# Superexchange as a rigorous lower bound: two O–O σ bonds of trioxidane with its O1–O2 and O2–O3 bonds stretched to 1.80 Å

Trioxidane (H₂O₃, SMILES OOO, with its heavy atoms numbered from the left), with its O1–O2 and O2–O3 bonds stretched from 1.39 to 1.80 Å. We keep 4 electrons in 4 atom-centred combinations of RHF/6-31G orbitals, and freeze the other 22. They are 1 = p(O1→O2), 2 = p(O2→O1), 3 = p(O2→O3), 4 = p(O3→O2). Only the Coulomb integrals (pp|qq) and the larger exchange integrals (pq|pq) are kept, and the mean field of the others is included in h.

H = Σ h_pq E_pq + ½ Σ (pq|rs) (E_pq E_rs − δ_qr E_ps), where E_pq = a†_p↑ a_q↑ + a†_p↓ a_q↓. It is defined by these rounded integrals, in units of 5 millihartree, with h_pq = h_qp and (pq|rs) = (qp|rs) = (rs|pq). Any others are zero.
h11 = −307, h22 = −423, h33 = −423, h44 = −307, h12 = −31, h14 = −3, h23 = −8, h34 = −31
(11|11) = 165, (11|22) = 72, (11|33) = 62, (11|44) = 39, (22|22) = 168, (22|33) = 149, (22|44) = 62, (33|33) = 168, (33|44) = 72, (44|44) = 165
(23|23) = 10

Proved bounds are rounded outwards, and the gaps between them come from the printed numbers. Means, estimates and other approximate numbers below are rounded one at a time, so a list of them can miss its exact total in the last digit, and one that shows as zero may just be small. The bounds and gains that are used to compare choices come from unrounded coefficients, so a proof with rounded ones can differ from them. Choices that are combined are tuned again together, so their gains do not simply add.

The aim is to bound the lowest energy E of 4 electrons from below, starting from the limit of weak hopping. Write n_p = E_pp, T_pq = E_pq + E_qp and S_p for the spin in orbital p, with numbers in place of subscripts, as in T12.

## Charges, spins and hops

An exchange integral K = (pq|pq) contributes −2K S_p·S_q − ½ K n_p n_q, and also moves a pair between the occupations (n_p, n_q) = (2, 0) and (0, 2) with the amplitude K. Adding K to the energy of each of those two makes that pair hopping a square. Dropping these squares leaves
H ≥ D − 31 T12 − 3 T14 − 8 T23 − 31 T34 − 20 S2·S3,
where D depends only on the occupations. It is Σ h_pp n_p, plus (pp|pp) for each doubly occupied orbital, plus ((pp|qq) − ½ K) n_p n_q for each p < q, less K where they hold (2, 0) or (0, 2).

Writing the occupations of orbitals 1 to 4 in a row, D is lowest for 1111, where it is −1009. If the hops t T_pq between two singly occupied orbitals lead to occupations that are higher by Δ and Δ′, second-order perturbation theory lowers their singlet by J ≈ 2t²/Δ + 2t²/Δ′. That is Anderson's superexchange, which is an estimate and not a bound.

| hop | t | rise in D | estimated J |
| --- | --- | --- | --- |
| T12 | −31 | 104 (to 2011), 85 (to 0211) | 41.09 |
| T14 | −3 | 126 (to 2110), 126 (to 0112) | 0.29 |
| T23 | −8 | 14 (to 1201), 14 (to 1021) | 18.29 |
| T34 | −31 | 85 (to 1120), 104 (to 1102) | 41.09 |

## A trial state

H is small enough to diagonalize numerically, so we use the ground state to choose the total spin and up to six ways to pair the spins. Start from a spin state Φ with the occupations 1111, creating the electrons in the order of their orbitals. A bracket [pq] means that the spins of p and q are ↑↓ − ↓↑. Then mix in the hops, with amplitudes that are tuned between 0 and twice the estimate −t/Δ, and rounded:
Φ = 5[12][34] + [13][24]
X = 0.28 E12 + 0.32 E21 + 0.11 E23 + 0.11 E32 + 0.32 E34 + 0.28 E43
ψ = (1 + X + X²/2) Φ
Summing exactly over its determinants gives, for the main couplings and hops,
⟨S1·S2⟩ ≈ −0.60, ⟨S3·S4⟩ ≈ −0.60
⟨T12⟩ ≈ 1.51, ⟨T23⟩ ≈ 0.10, ⟨T34⟩ ≈ 1.51
The hops contribute −94.318 to its energy and the rest of H −976.466, both rounded up, so E ≤ −1070.78.

## Completing the square on each hop

When orbitals p and q hold two electrons, T_pq connects only their singlet |s⟩ to |20⟩ and |02⟩, each with the amplitude √2. For any α, α′ > 0 take the vectors x = α|20⟩ + √2 t|s⟩ and y = α′|02⟩ + √2 t|s⟩. The nonnegative operator xx†/α + yy†/α′ is then that part of t T_pq, plus α|20⟩⟨20| + α′|02⟩⟨02| + J|s⟩⟨s|. When they hold one or three electrons, T_pq has the eigenvalues ±1, so t T_pq + |t| ≥ 0. Altogether,
t T_pq ≥ −F(n_p, n_q) − J |s⟩⟨s|, with J = 2t²/α + 2t²/α′,
where F(2, 0) = α, F(0, 2) = α′, F = |t| when n_p + n_q is odd, and F = 0 otherwise. On singly occupied orbitals |s⟩⟨s| = ¼ − S_p·S_q.

A larger α gives a smaller J, but it is taken from the energy of the ionic occupations, which mustn't sink below the rest. So α can be about Δ, less |t| for each other hop that the transfer leaves with an odd number of electrons, plus the spin energy that the transfer destroys. Occupations with two transfers limit the sum of two α, and at a fixed sum, Σ t²/α is least with each α in proportion to |t|. These values were tuned numerically, and each J is rounded up. To allow for rounding, the tuning for a proof keeps 1.5 millihartree to spare on all the occupations but those of Φ.

| hop | Σ of the sizes of the other hops at its ends | α | α′ | J |
| --- | --- | --- | --- | --- |
| T12 | 11 | 94 | 94 | 40.9 |
| T14 | 62 | 4.8 | 4.8 | 7.5 |
| T23 | 62 | 13 | 13 | 19.7 |
| T34 | 11 | 94 | 94 | 40.9 |

Now H is at least D − Σ F plus spin terms. These are −J/4 for each hop whose orbitals are both singly occupied, and the Heisenberg model
40.9 S1·S2 + 7.5 S1·S4 − 0.3 S2·S3 + 40.9 S3·S4

## Bounding the spins

Each S_p·S_q lies between −¾ and ¼, which gives about −67.05. But a spin can't satisfy all its couplings at once, so split the model into clusters and bound each whole. Three spins with the couplings a, b and c have their lowest doublet at −(a + b + c)/4 − ½ √(a² + b² + c² − ab − bc − ca), because adding (a + b + c)/4 leaves an operator whose square is constant on doublets. The formula for three spins also gives the lowest singlet of four spins, with a, b, c = J12 + J34, J13 + J24, J14 + J23 in terms of their couplings. Every level of four spins that isn't a singlet appears among the four states with one spin down.

- 40.9 S1·S2 + 7.5 S1·S4 − 0.3 S2·S3 + 40.9 S3·S4 has a, b, c = 81.8, 0, 7.2, so the lowest singlet is near −61.47, the lowest state with one spin down near −22.62 and the state with all spins up near 22.25. It is at least −61.48.

With −J/4 for each hop between lone spins, summed and rounded down, the spin terms in 1111 are at least −61.48 − 27.25 = −88.73.

## Checking the occupations

An empty or doubly occupied orbital has no spin, so it drops out of its clusters, and what is left of each is bounded in the same way, rounding down. What remains is a classical problem: to find the lowest total among the 19 ways to occupy the orbitals. The closest contenders are these.

| occupations | D − D(1111) | Σ F | spin terms, at least | total |
| --- | --- | --- | --- | --- |
| 1111 | 0 | 0 | −88.73 | −88.73 |
| 1201 and one more with the same numbers | 14 | 75 | −7.51 | −68.51 |
| 1120 and one more with the same numbers | 85 | 105 | −40.91 | −60.91 |
| 2020 and one more with the same numbers | 120 | 205.8 | 0 | −85.8 |

The other 12 have totals of at least −41.91. Hence E ≥ −1009 − 88.73 = −1097.73.

The lower bound is at most 26.95 below the upper bound. Evaluating each nonnegative part in ψ shows where that slack lies.

| part | slack |
| --- | --- |
| the squares for T12 | 3.22 |
| the squares for T14 | 1.94 |
| the squares for T23 | 3.81 |
| the squares for T34 | 3.22 |
| the squares for pair hopping | 0.28 |
| the bounds on the spin terms | 1.20 |
| occupations whose total isn't the lowest | 13.28 |

## Letting α depend on the other orbitals

A transfer can cost much less once other electrons have moved, and a single α has to respect the cheapest case. The least rise in D for each of the main hops between lone spins, first from 1111 and then from any occupations with one electron at each of its ends, is: T12, 85 and 16; T14, 126 and 106; T23, 14 and −6; T34, 85 and 16.

The other orbitals' occupations commute with T_pq, so its squares may depend on them. When they differ from those in 1111, use other values β and β′ in place of α and α′. The singlet then costs 2t²/β + 2t²/β′, and any excess over J, rounded up, becomes F(1, 1).

With everything optimized again and nothing rounded, the bound would be about −1096.83 without any β. From there, using β for one hop would gain (computed, not proved): T12, 12.74; T14, 2.37; T23, 5.19; T34, 12.74. Doing it for all of these would gain 15.85. A hop can help with others though not alone, so start from all of them, and leave out each in turn, smallest gain first, if nine tenths of that total remains. Do it for T23 and T34.

| hop | α | α′ | J | β, β′ and F(1, 1) |
| --- | --- | --- | --- | --- |
| T12 | 115 | 96 | 36.74 | none |
| T14 | 7.7 | 9.5 | 4.24 | none |
| T23 | 20 | 20 | 12.8 | 2.1, 1.7, 123.45 |
| T34 | 110 | 129 | 32.38 | 68, 85, 18.5 |

The clusters become
- 36.74 S1·S2 + 4.24 S1·S4 − 7.2 S2·S3 + 32.38 S3·S4 has a, b, c = 69.12, 0, −2.96, so the lowest singlet is near −51.86, the lowest state with one spin down near −19.91 and the state with all spins up near 16.54. It is at least −51.87.

With −J/4 for each hop between lone spins, summed and rounded down, the spin terms in 1111 are at least −51.87 − 21.54 = −73.41.

| occupations | D − D(1111) | Σ F | spin terms, at least | total |
| --- | --- | --- | --- | --- |
| 1111 | 0 | 0 | −73.41 | −73.41 |
| 1201 and one more with the same numbers | 14 | 82 | −4.24 | −72.24 |
| 1120 | 85 | 121 | −36.75 | −72.75 |
| 0211 | 85 | 125.5 | −32.39 | −72.89 |
| 1102 | 104 | 140 | −36.75 | −72.75 |
| 2011 | 104 | 144.5 | −32.39 | −72.89 |
| 2020 | 120 | 192.4 | 0 | −72.4 |
| 0202 | 120 | 192.6 | 0 | −72.6 |
| 2110 | 126 | 193.15 | −5 | −72.15 |
| 0112 | 126 | 194.95 | −5 | −73.95 |

The other 8 have totals of at least 22. Hence E ≥ −1009 − 73.95 = −1082.95.

The lower bound is at most 12.17 below the upper bound. Evaluating each nonnegative part in ψ shows where that slack lies.

| part | slack |
| --- | --- |
| the squares for T12 | 1.69 |
| the squares for T14 | 1.66 |
| the squares for T23 | 2.80 |
| the squares for T34 | 1.08 |
| the squares for pair hopping | 0.28 |
| the bounds on the spin terms | 0.41 |
| occupations whose total isn't the lowest | 4.25 |

## Result

So −1082.95 ≤ E ≤ −1070.78 is proved for this Hamiltonian. The window is 12.17 wide (about 61 millihartree). Diagonalizing in floating point gives E ≈ −1072.26, which isn't part of the proof.

# The same method for two O–O σ bonds of trioxidane with its O1–O2 and O2–O3 bonds stretched to 2.50 Å

Trioxidane (H₂O₃, SMILES OOO, with its heavy atoms numbered from the left), with its O1–O2 and O2–O3 bonds stretched from 1.39 to 2.50 Å. We keep 4 electrons in 4 atom-centred combinations of RHF/6-31G orbitals, and freeze the other 22. They are 1 = p(O1→O2), 2 = p(O2→O1), 3 = p(O2→O3), 4 = p(O3→O2). Only the Coulomb integrals (pp|qq) and the larger exchange integrals (pq|pq) are kept, and the mean field of the others is included in h.

H = Σ h_pq E_pq + ½ Σ (pq|rs) (E_pq E_rs − δ_qr E_ps), where E_pq = a†_p↑ a_q↑ + a†_p↓ a_q↓. It is defined by these rounded integrals, in units of 5 millihartree, with h_pq = h_qp and (pq|rs) = (qp|rs) = (rs|pq). Any others are zero.
h11 = −243, h22 = −366, h33 = −366, h44 = −243, h12 = −9, h13 = 1, h14 = −1, h23 = −1, h24 = 1, h34 = −9
(11|11) = 154, (11|22) = 48, (11|33) = 44, (11|44) = 27, (22|22) = 155, (22|33) = 139, (22|44) = 44, (33|33) = 155, (33|44) = 48, (44|44) = 154
(23|23) = 8

The aim is to bound the lowest energy E of 4 electrons from below, starting from the limit of weak hopping.

## Charges, spins and hops

An exchange integral K = (pq|pq) contributes −2K S_p·S_q − ½ K n_p n_q, and also moves a pair between the occupations (n_p, n_q) = (2, 0) and (0, 2) with the amplitude K. Adding K to the energy of each of those two makes that pair hopping a square. Dropping these squares leaves
H ≥ D − 9 T12 + T13 − T14 − T23 + T24 − 9 T34 − 16 S2·S3,
where D depends only on the occupations. It is Σ h_pp n_p, plus (pp|pp) for each doubly occupied orbital, plus ((pp|qq) − ½ K) n_p n_q for each p < q, less K where they hold (2, 0) or (0, 2).

Writing the occupations of orbitals 1 to 4 in a row, D is lowest for 1111, where it is −872.

| hop | t | rise in D | estimated J |
| --- | --- | --- | --- |
| T12 | −9 | 121 (to 2011), 92 (to 0211) | 3.10 |
| T13 | 1 | 125 (to 2101), 96 (to 0121) | 0.04 |
| T14 | −1 | 127 (to 2110), 127 (to 0112) | 0.03 |
| T23 | −1 | 12 (to 1201), 12 (to 1021) | 0.33 |
| T24 | 1 | 96 (to 1210), 125 (to 1012) | 0.04 |
| T34 | −9 | 92 (to 1120), 121 (to 1102) | 3.10 |

## A trial state

H is small enough to diagonalize numerically, so we use the ground state to choose the total spin and up to six ways to pair the spins. Start from a spin state Φ with the occupations 1111, creating the electrons in the order of their orbitals. A bracket [pq] means that the spins of p and q are ↑↓ − ↓↑. Then mix in the hops, with amplitudes that are tuned between 0 and twice the estimate −t/Δ, and rounded:
Φ = 10[12][34] + 7[13][24]
X = 0.07 E12 + 0.09 E21 − 0.01 E13 − 0.01 E31 + 0.03 E23 + 0.03 E32 − 0.01 E24 − 0.01 E42 + 0.09 E34 + 0.07 E43
ψ = (1 + X + X²/2) Φ
Summing exactly over its determinants gives, for the main couplings and hops,
⟨S1·S2⟩ ≈ −0.58, ⟨S2·S3⟩ ≈ 0.23, ⟨S3·S4⟩ ≈ −0.58
⟨T12⟩ ≈ 0.51, ⟨T34⟩ ≈ 0.51
The hops contribute −9.36 to its energy and the rest of H −871.39, both rounded up, so E ≤ −880.75.

## Completing the square on each hop

These values were tuned numerically, and each J is rounded up.

| hop | Σ of the sizes of the other hops at its ends | α | α′ | J |
| --- | --- | --- | --- | --- |
| T12 | 4 | 69 | 69 | 4.7 |
| T13 | 20 | 89 | 65 | 0.06 |
| T14 | 20 | 1.9 | 1.9 | 2.11 |
| T23 | 20 | 1.6 | 1.6 | 2.5 |
| T24 | 20 | 65 | 89 | 0.06 |
| T34 | 4 | 69 | 69 | 4.7 |

Now H is at least D − Σ F plus spin terms. These are −J/4 for each hop whose orbitals are both singly occupied, and the Heisenberg model
4.7 S1·S2 + 0.06 S1·S3 + 2.11 S1·S4 − 13.5 S2·S3 + 0.06 S2·S4 + 4.7 S3·S4

## Bounding the spins

Each S_p·S_q lies between −¾ and ¼, which gives about −12.10. But a spin can't satisfy all its couplings at once, so split the model into clusters and bound each whole.

- 4.7 S1·S2 + 0.06 S1·S3 + 2.11 S1·S4 − 13.5 S2·S3 + 0.06 S2·S4 + 4.7 S3·S4 has a, b, c = 9.4, 0.12, −11.39, so the lowest singlet is near −8.55, the lowest state with one spin down near −5.30 and the state with all spins up near −0.47. It is at least −8.56.

With −J/4 for each hop between lone spins, summed and rounded down, the spin terms in 1111 are at least −8.56 − 3.54 = −12.1.

## Checking the occupations

What remains is a classical problem: to find the lowest total among the 19 ways to occupy the orbitals. The closest contenders are these.

| occupations | D − D(1111) | Σ F | spin terms, at least | total |
| --- | --- | --- | --- | --- |
| 1111 | 0 | 0 | −12.1 | −12.1 |
| 1201 and one more with the same numbers | 12 | 21.6 | −2.12 | −11.72 |
| 2020 and one more with the same numbers | 131 | 141.5 | 0 | −10.5 |
| 2200 and one more with the same numbers | 147 | 157.5 | 0 | −10.5 |
| 0220 | 258 | 268 | 0 | −10 |

The other 11 have totals of at least 0. Hence E ≥ −872 − 12.1 = −884.1.

The lower bound is at most 3.35 below the upper bound.

| part | slack |
| --- | --- |
| the squares for T12 | 0.65 |
| the squares for T34 | 0.65 |
| the squares for the weaker hops | 0.27 |
| the squares for pair hopping | 0.00 |
| the bounds on the spin terms | 0.26 |
| occupations whose total isn't the lowest | 1.50 |
| rounding of the total and of the rows above | 0.02 |

## Letting α depend on the other orbitals

The least rise in D for each of the main hops between lone spins, first from 1111 and then from any occupations with one electron at each of its ends, is: T12, 92 and 10; T13, 96 and 22; T14, 127 and 119; T23, 12 and 4; T24, 96 and 22; T34, 92 and 10.

The other orbitals' occupations commute with T_pq, so its squares may depend on them. When they differ from those in 1111, use other values β and β′ in place of α and α′.

With everything optimized again and nothing rounded, the bound would be about −883.98 without any β. From there, using β for one hop would gain (computed, not proved): T12, 2.62; T13, 0.01; T14, 0.10; T23, 0.11; T24, 0.01; T34, 2.62. Doing it for all of these would gain 2.80. A hop can help with others though not alone, so start from all of them, and leave out each in turn, smallest gain first, if nine tenths of that total remains. Do it for T34.

| hop | α | α′ | J | β, β′ and F(1, 1) |
| --- | --- | --- | --- | --- |
| T12 | 113 | 84 | 3.37 | none |
| T13 | 73 | 69 | 0.06 | none |
| T14 | 7.7 | 15 | 0.4 | none |
| T23 | 0.73 | 0.73 | 5.48 | none |
| T24 | 73 | 69 | 0.06 | none |
| T34 | 93 | 122 | 3.07 | 18, 39, 10.09 |

The clusters become
- 3.37 S1·S2 + 0.06 S1·S3 + 0.4 S1·S4 − 10.52 S2·S3 + 0.06 S2·S4 + 3.07 S3·S4 has a, b, c = 6.44, 0.12, −10.12, so the lowest singlet is near −6.35, the lowest state with one spin down near −4.18 and the state with all spins up near −0.89. It is at least −6.35.

With −J/4 for each hop between lone spins, summed and rounded down, the spin terms in 1111 are at least −6.35 − 3.11 = −9.46.

| occupations | D − D(1111) | Σ F | spin terms, at least | total |
| --- | --- | --- | --- | --- |
| 1111 | 0 | 0 | −9.46 | −9.46 |
| 1201 and one more with the same numbers | 12 | 20.73 | −0.4 | −9.13 |
| 1120 | 92 | 97 | −3.38 | −8.38 |
| 0211 | 92 | 98.09 | −3.08 | −9.17 |
| 1102 | 121 | 126 | −3.38 | −8.38 |
| 2011 | 121 | 127.09 | −3.08 | −9.17 |
| 0202 | 131 | 138.73 | 0 | −7.73 |
| 2020 | 131 | 139.43 | 0 | −8.43 |
| 0022 | 147 | 153.73 | 0 | −6.73 |
| 2200 | 147 | 154.43 | 0 | −7.43 |

The other 8 have totals of at least 2.93. Hence E ≥ −872 − 9.46 = −881.46.

The lower bound is at most 0.71 below the upper bound.

| part | slack |
| --- | --- |
| the squares for T12 | 0.09 |
| the squares for T34 | 0.18 |
| the squares for the weaker hops | 0.28 |
| the squares for pair hopping | 0.00 |
| the bounds on the spin terms | 0.10 |
| occupations whose total isn't the lowest | 0.05 |
| rounding of the total and of the rows above | 0.01 |

## Result

So −881.46 ≤ E ≤ −880.75 is proved for this Hamiltonian. The window is 0.71 wide (about 3.5 millihartree). Diagonalizing in floating point gives E ≈ −880.79, which isn't part of the proof.